Random springs in a harmonic face-centred cubic lattice: the zero-point energy

Atoms of mass 1 on an infinite face-centred cubic lattice move in three dimensions. A spring along the unit vector d costs ½K(d·(x_i − x_j))², with K = 3 to first neighbours (6 springs per atom) and K = 1 to second neighbours (3 springs per atom). Independently, with probability 1/4, each spring has its stiffness multiplied by 1/4.
Bound the quantum ground-state energy per atom, e, with ħ = 1.

Bounds and ranges, including those in percent, are rounded outwards (lower ends down, upper ends up). Gaps and other percentages come from the printed bounds.

Let ξ = 1 or 1/4 be the factor on a spring's stiffness, so that ξ_k = ⟨ξᵏ⟩ = 13/16, 49/64, 193/256, 769/1024. With D the force-constant matrix in mass-weighted coordinates, e = ½ tr √D per atom. This is 5.4567 to 5.4576 if every ξ = 1, and 2.7283 to 2.7288 if every ξ = 1/4. It is jointly concave in the ξ's and, as a trace norm, jointly convex in their square roots. By Jensen's inequality, the uniform crystal with ξ = 13/16 gives e ≤ 4.920, and that with ξ = 49/64 = ⟨√ξ⟩² gives e ≥ 4.774. The latter is also the energy of two pure domains, up to rounding.

At most μ₀ = 3 modes per atom can have ω > 0. The moments μ_k = tr Dᵏ per atom are sums over closed walks on the springs. Staying on one has the weight K(1/m_i + 1/m_j), and stepping to another at the same atom ±K/m times the cosine of their angle. Using one spring j times brings a factor ξ_j:
μ₁ = 42ξ₁ = 273/8
μ₂ = 228ξ₂ + 474ξ₁² = 62397/128
μ₃ = 1320ξ₃ + 7596ξ₁ξ₂ + 4266ξ₁³ = 16401585/2048
μ₄ = 7824ξ₄ + 58272ξ₁ξ₃ + 28512ξ₂² + 142680ξ₁²ξ₂ + 30483ξ₁⁴ ≈ 143683.0

Now 2e sums ω over the modes, and μ_k sums ω²ᵏ. By Hölder's inequality, e ≤ ½√(μ₀μ₁) ≤ 5.0591 and e ≥ ½√(μ₁³/μ₂) ≥ 4.5144. Polynomials that are nonnegative for ω ≥ 0 and have no odd power beyond ω, summed over the modes, do better:
(ω − 3)²(ω − 4)²(ω² + 14ω + 61) = ω⁶ − 62ω⁴ + 2245ω² − 8232ω + 8784 ≥ 0, so 16464e ≤ 8784μ₀ + 2245μ₁ − 62μ₂ + μ₃, or e ≤ 4.9045.
ω(ω − 3)²(ω − 4)²(61ω³ + 854ω² + 4309ω + 8232) = 61ω⁸ − 3194ω⁶ + 64621ω⁴ − 762480ω² + 1185408ω ≥ 0, so 2370816e ≥ 762480μ₁ − 64621μ₂ + 3194μ₃ − 61μ₄, or e ≥ 4.7802.

Such polynomials with n double roots need the moments up to μ_2n, and the best roots are Gauss nodes. The moments are exact, from an expansion in the fluctuations of ξ with the listed number of terms.
n | μ_2n/μ_(2n−1) | terms | e ≥ | e ≤ | gap/upper bound | seconds from n − 1 to n
2 | 17.9 | 5052 | 4.811 | 4.899 | 1.8% | 0.02
3 | 19.7 | 145908 | 4.8566 | 4.8834 | 0.55% | 0.5
In all, 4.8566 ≤ e ≤ 4.8834.

The random mixture lies 1.7% to 2.3% above two pure domains. At other probabilities, with n = 3:
probability | μ₁ | μ₂ | e ≥ | e ≤ | excess over domains
0.1 | 38.85 | 612.19125 | 5.2135 | 5.2371 | 0.5% to 1.1%
0.5 | 26.25 | 306.28125 | 4.211 | 4.245 | 2.8% to 3.8%
0.75 | 18.375 | 158.41 | 3.497 | 3.532 | 2.5% to 3.6%
0.9 | 13.65 | 85.69125 | 3.0334 | 3.0634 | 1.0% to 2.1%